H₅⁴⁺ as a square pyramid: a lower bound from the local energy, built term by term

An electron moves around these fixed nuclei, with positions (x, y, z) in bohr:
  1: charge 1 at (0, 0, 1.34)
  2: charge 1 at (1.7, 0, −0.34)
  3: charge 1 at (0, 1.7, −0.34)
  4: charge 1 at (−1.7, 0, −0.34)
  5: charge 1 at (0, −1.7, −0.34)
E is the ground-state energy. In atomic units, without the constant repulsion between the nuclei, H = −∇²/2 + V, where V is the sum over the nuclei of −(charge)/(distance from the nucleus). Write Δ for ∇².
A variational calculation with many Gaussians gives E ≈ −2.4442 (computed). The task is to prove a lower bound without a basis set.

Terms that are alike share a coefficient, and are written as sums:
  Σ is over all the nuclei
  Σ_A is over nucleus 1
  Σ_B is over nuclei 2, 3, 4 and 5
  Σ_K is over the pairs (1, 2), (1, 3), (1, 4) and (1, 5), 2.4 apart
  Σ_L is over the pairs (2, 3), (2, 5), (3, 4) and (4, 5), 2.4 apart
  Σ_M is over the pairs (2, 4) and (3, 5), 3.4 apart
  Σ_U is over the triples (1, 2, 4) and (1, 3, 5)
Inside a sum, a, b and d are the electron's distances from the first, second and third nucleus. So |∇a| = 1 and Δa = 2/a, and c = ∇a·∇b is the cosine of the angle between the directions to the two nuclei. Also r² = x² + y² + z².

The local energy of φ = exp(−S) is
  W = Hφ/φ = V + ΔS/2 − |∇S|²/2.
For any state ψ, integration by parts gives ⟨ψ|H − W|ψ⟩ = ∫|∇ψ − ψ∇φ/φ|²/2 ≥ 0, so E ≥ inf W (Barta's inequality). Here S must be finite inside the region. It may have cusps, but no kink across a surface, which would add a delta function to W. W is concave in the coefficients of S, so optimizing them is a convex problem with one constraint for each configuration, and only a few constraints are active. Adding a multiple of f to S changes W at the rate Δf/2 − ∇S·∇f. It can raise the best bound by at most its coefficient times the sum of these rates, weighted by the active constraints' Lagrange multipliers. Limits are for ε → 0⁺. Where W diverges, the constraint is that its leading coefficient is not negative, and the rates are those of that coefficient. The rates use the printed coefficients. Multipliers and optimized values are only computed. The multipliers add up to 1, apart from those where W diverges, and negligible ones are left out. “Proved” means that W ≥ the bound was verified for all configurations by interval arithmetic on boxes, with 1/r as a coordinate far away, and with each pole bounded through its coefficient. Proved bounds are rounded down, and the gaps and their percentages come from the bounds and E as printed.

Start with S = α Σ_A(a) + β Σ_B(a), a product of orbitals on all the nuclei. W's poles at the nuclei must not be negative, so α ≥ 1 and β ≥ 1. But far away all the ∇a are parallel, so |∇S|² tends to at least 25, and the best bound is only −25/2. S needs each cusp only near its own nucleus.

Each new term comes from a scan of simple ones, with additive constants sized from the variational calculation. Every candidate in turn is added, with all the coefficients roughly optimized, and one is picked by how close its bound comes to the computed E, with a penalty for a long formula. The other candidates shown are sampled afterwards, favouring those that gain, but leaving out any that beat it or nearly tie. Pairs of the candidates shown are tried too, though some may be skipped. A pair is kept only if it looks clearly better than those tried that include the term picked and have no tiny coefficient. The search also tries dropping a term that it added earlier. These tries are reported only when they are adopted.

Round 1. About 140 candidates are tried for a term γf, including these:
  f = Σ_K(a/(1 + b)), Δf = Σ_K(2/(a(1 + b)) − 2a/(b(1 + b)²) − 2c/(1 + b)² + 2a/(1 + b)³).
  f = ln(1.5 Σ_A(exp(−a)) + Σ_B(exp(−a))).
  f = Σ_A(ln(3 + a)), Δf = Σ_A(2/(a(3 + a)) − 1/(3 + a)²).
  f = Σ_K(a/(0.3 + b)), Δf = Σ_K(2/(a(0.3 + b)) − 2a/(b(0.3 + b)²) − 2c/(0.3 + b)² + 2a/(0.3 + b)³).
With all the coefficients optimized again:
  f | best γ | bound
  Σ_K(a/(1 + b)) | −0.82 | −3.14
  ln(1.5 Σ_A(exp(−a)) + Σ_B(exp(−a))) | −1.3 | −2.53
  Σ_A(ln(3 + a)) | 6.1 | −8.30
  Σ_K(a/(0.3 + b)) | −0.21 | −4.02
Keep ln(1.5 Σ_A(exp(−a)) + Σ_B(exp(−a))), so that S = α Σ_A(a) + β Σ_B(a) + γ ln(1.5 Σ_A(exp(−a)) + Σ_B(exp(−a))).
With γ = −1.25, β = 0.13 and α = 0.07, E ≥ −2.532 is proved, which leaves a gap of 0.088 to the computed E.
At the optimum, the active constraints are:
  (1) (0, 0, −0.1), 1.4 from nucleus 1: multiplier 0.57
  (2) (2.2, 0, −0.3), 0.50 from nucleus 2: multiplier 0.28
  (3) (0, 0, 1.87), 0.53 from nucleus 1: multiplier 0.15

Round 2. About 140 candidates are tried for a term δf, including these:
  f = Σ_M(ln(a² + b²)), Δf = Σ_M(12/(a² + b²) − 4a²/(a² + b²)² − 4b²/(a² + b²)² − 8abc/(a² + b²)²).
  f = Σ_K(a/(a + b)), Δf = Σ_K(2/(a(a + b)) − 2(2 + c)/(a + b)² − 2a/(b(a + b)²) + 4a(1 + c)/(a + b)³).
  f = Σ_M(1/(a² + b²)), Δf = Σ_M(−12/(a² + b²)² + 8a²/(a² + b²)³ + 8b²/(a² + b²)³ + 16abc/(a² + b²)³).
  f = Σ_M((a − b)⁴), Δf = Σ_M(8(a − b)³/a − 8(a − b)³/b + 24(1 − c)(a − b)²).
With all the coefficients optimized again:
  f | rates at (1), (2), (3) | weighted sum | best δ | bound
  Σ_M(ln(a² + b²)) | 2.1, −1.5, −1.5 | 0.55 | 0.015 | −2.523
  Σ_K(a/(a + b)) | −0.11, −0.029, −0.043 | −0.077 | −0.025 | −2.528
  Σ_M(1/(a² + b²)) | −0.35, 0.12, 0.11 | −0.15 | −0.080 | −2.523
  Σ_M((a − b)⁴) | 0, −270, 0 | −76 | −0.00056 | −2.504
Keep Σ_M((a − b)⁴), so that S = α Σ_A(a) + β Σ_B(a) + γ ln(1.5 Σ_A(exp(−a)) + Σ_B(exp(−a))) + δ Σ_M((a − b)⁴).
With δ = −0.0006, γ = −1.1, β = 0.135 and α = 0.17, E ≥ −2.506 is proved, which leaves a gap of 0.062.
At the optimum, the active constraints are:
  (1) (0.9, 0.9, 0.28), 1.4 from nuclei 2 and 3: multiplier 0.6
  (2) (0, 0, −0.4), 1.7 from nuclei 1, 2, 3, 4 and 5: multiplier 0.15
  (3) (0, 0, 1.8), 0.46 from nucleus 1: multiplier 0.13
  (4) (0, 1.94, −0.69), 0.42 from nucleus 3: multiplier 0.12

Round 3. About 130 candidates are tried for a term ηf, including these:
  f = ln(1.5 Σ_A(exp(−2a)) + Σ_B(exp(−2a))).
  f = ln(Σ(exp(−2a))), for which, with m for the sum, ∇m = Σ((−2 exp(−2a))∇a), Δm = Σ((4 − 4/a) exp(−2a)) and Δf = Δm/m − |∇m|²/m².
  f = Σ_L(ab/(0.3 + a + b)), Δf = Σ_L(2a/(b(0.3 + a + b)) + 2b/(a(0.3 + a + b)) + 2c/(0.3 + a + b) − 2a(2 + c)/(0.3 + a + b)² − 2b(2 + c)/(0.3 + a + b)² + 4ab(1 + c)/(0.3 + a + b)³).
  f = Σ_K(1/(a + b)), Δf = Σ_K(−2/(a(a + b)²) − 2/(b(a + b)²) + 4(1 + c)/(a + b)³).
With all the coefficients optimized again:
  f | rates at (1), (2), (3), (4) | weighted sum | best η | bound
  ln(1.5 Σ_A(exp(−2a)) + Σ_B(exp(−2a))) | 0.92, 0.96, −0.96, −1.4 | 0.40 | 0.081 | −2.488
  ln(Σ(exp(−2a))) | 0.85, 0.96, −0.91, −1.4 | 0.37 | 0.060 | −2.492
  Σ_L(ab/(0.3 + a + b)) | 0.15, 0.60, −2.0, −0.12 | −0.094 | no gain (meaning under about 1% of what is left to gain)
  Σ_K(1/(a + b)) | 0.044, −0.011, 0.59, 0.40 | 0.15 | 0.10 | −2.496
Keep ln(1.5 Σ_A(exp(−2a)) + Σ_B(exp(−2a))), so that S = α Σ_A(a) + β Σ_B(a) + γ ln(1.5 Σ_A(exp(−a)) + Σ_B(exp(−a))) + δ Σ_M((a − b)⁴) + η ln(1.5 Σ_A(exp(−2a)) + Σ_B(exp(−2a))).
With η = 0.08, δ = −0.00034, γ = −1.4, β = 0.113 and α = 0.107, E ≥ −2.489 is proved, which leaves a gap of 0.045.
At the optimum, the active constraints are:
  (1) (0, 0.84, −0.63), 0.91 from nucleus 3: multiplier 0.31
  (2) (0, 0, 1.9), 0.56 from nucleus 1: multiplier 0.28
  (3) (0, 0, −0.1), 1.4 from nucleus 1: multiplier 0.27
  (4) (1.71, 0.52, 0.21), 0.76 from nucleus 2: multiplier 0.08
  (5) (2, 0, −0.7), 0.47 from nucleus 2: multiplier 0.06

Round 4. About 130 candidates are tried for a term ζf, including these:
  f = Σ_K(1/(a + b)).
  f = Σ_M(ab/(a + b)), Δf = Σ_M(2a/(b(a + b)) + 2b/(a(a + b)) + 2c/(a + b) − 2a(2 + c)/(a + b)² − 2b(2 + c)/(a + b)² + 4ab(1 + c)/(a + b)³).
  f = Σ_U(ln(a + b + d)).
  f = Σ_B(a²/(1 + a)), Δf = Σ_B(6/(1 + a) − 6a/(1 + a)² + 2a²/(1 + a)³).
  f = Σ_K(1/(2 + ab)), Δf = Σ_K(−2a/(b(2 + ab)²) − 2b/(a(2 + ab)²) − 2c/(2 + ab)² + 2a²/(2 + ab)³ + 2b²/(2 + ab)³ + 4abc/(2 + ab)³).
With all the coefficients optimized again:
  f | rates at (1), (2), (3), (4), (5) | weighted sum | best ζ | bound
  Σ_K(1/(a + b)) | 0.048, 0.66, −0.18, 0.15, 0.41 | 0.19 | 0.10 | −2.476
  Σ_M(ab/(a + b)) | 0.25, −1.1, 0.057, −0.039, −0.17 | −0.23 | −0.021 | −2.485
  Σ_U(ln(a + b + d)) | 0.23, −0.75, 0.64, −0.25, −0.70 | −0.028 | −0.058 | −2.487
  Σ_B(a²/(1 + a)) | 1.9, −3.5, 2.4, −0.70, −1.7 | 0.099 | 0.059 | −2.487
  Σ_K(1/(2 + ab)) | 0.039, 0.73, −0.086, 0.17, 0.34 | 0.23 | 0.033 | −2.482
Keep Σ_K(1/(a + b)), so that S = α Σ_A(a) + β Σ_B(a) + γ ln(1.5 Σ_A(exp(−a)) + Σ_B(exp(−a))) + δ Σ_M((a − b)⁴) + η ln(1.5 Σ_A(exp(−2a)) + Σ_B(exp(−2a))) + ζ Σ_K(1/(a + b)).
With ζ = 0.1, η = 0.06, δ = −0.0005, γ = −1.32, β = 0.132 and α = 0.129, E ≥ −2.477 is proved, which leaves a gap of 0.033.
At the optimum, the active constraints are:
  (1) (0, 0, 0.15), 1.2 from nucleus 1: multiplier 0.35
  (2) (1.88, 0, −1.03), 0.71 from nucleus 2: multiplier 0.32
  (3) (0.54, 1.41, 0.27), 0.86 from nucleus 3: multiplier 0.15
  (4) (0, 0, 1.8), 0.46 from nucleus 1: multiplier 0.1
  (5) (0, 1, 0.1), 0.83 from nucleus 3: multiplier 0.08
  (6) (ε, 0, 1.34), on nucleus 1: εW → α − 0.804γ − 1.96η − 0.7ζ − 1 (to three digits), multiplier 0.054

Round 5. About 130 candidates are tried for a term κf, including these:
  f = ln(Σ(1/(3 + a))), for which, with m for the sum, ∇m = Σ((−1/(3 + a)²)∇a), Δm = Σ(2/(3 + a)³ − 2/(a(3 + a)²)) and Δf = Δm/m − |∇m|²/m².
  f = Σ_K(a/(1 + b)).
  f = Σ_U(abd/(a + b + d)²).
  f = Σ_L((a − b)²/(a + b)²), Δf = Σ_L(4(a − b)/(a(a + b)²) − 4(a − b)/(b(a + b)²) + 4(1 − c)/(a + b)² − 4(a − b)²/(a(a + b)³) − 4(a − b)²/(b(a + b)³) + 12(1 + c)(a − b)²/(a + b)⁴).
With all the coefficients optimized again:
  f | rates at (1), (2), (3), (4), (5), (6) | weighted sum | best κ | bound
  ln(Σ(1/(3 + a))) | −0.0883, 0.125, −0.00207, 0.0924, −0.0968, −0.103 | 0.0047 | 1.8 | −2.472
  Σ_K(a/(1 + b)) | 0.89, −0.89, 0.34, 0.53, 0.69, 1.2 | 0.25 | 0.032 | −2.470
  Σ_U(abd/(a + b + d)²) | −0.055, −0.16, −0.0056, 0.086, 0.054, 0.50 | −0.031 | −0.052 | −2.476
  Σ_L((a − b)²/(a + b)²) | 0.59, 0.62, 0.085, 0.10, −0.12, 0 | 0.42 | 0.017 | −2.473
Keep Σ_K(a/(1 + b)), so that S = α Σ_A(a) + β Σ_B(a) + γ ln(1.5 Σ_A(exp(−a)) + Σ_B(exp(−a))) + δ Σ_M((a − b)⁴) + η ln(1.5 Σ_A(exp(−2a)) + Σ_B(exp(−2a))) + ζ Σ_K(1/(a + b)) + κ Σ_K(a/(1 + b)).
With κ = 0.032, ζ = 0.15, η = 0.06, δ = −0.0005, γ = −1.36, β = 0.136 and α = 0.096, E ≥ −2.471 is proved, which leaves a gap of 0.027.

So far, S = 0.096 Σ_A(a) + 0.136 Σ_B(a) − 1.36 ln(1.5 Σ_A(exp(−a)) + Σ_B(exp(−a))) − 0.0005 Σ_M((a − b)⁴) + 0.06 ln(1.5 Σ_A(exp(−2a)) + Σ_B(exp(−2a))) + 0.15 Σ_K(1/(a + b)) + 0.032 Σ_K(a/(1 + b))
gives E ≥ −2.471. The gap is 1.1% of the binding energy, −E.

The search went further. Those steps are left out, as each gained little or was not proved, but they did lead to a better bound. The best one proved is E ≥ −2.469, which leaves a gap of 0.025, and comes from
  S = 0.097 Σ_A(a) + 0.135 Σ_B(a) − 1.357 ln(1.5 Σ_A(exp(−a)) + Σ_B(exp(−a))) − 0.0005 Σ_M((a − b)⁴) + 0.06 ln(1.5 Σ_A(exp(−2a)) + Σ_B(exp(−2a))) + 0.15 Σ_K(1/(a + b)) + 0.03 Σ_K(a/(1 + b)) + 0.05z²/(2 + r²)².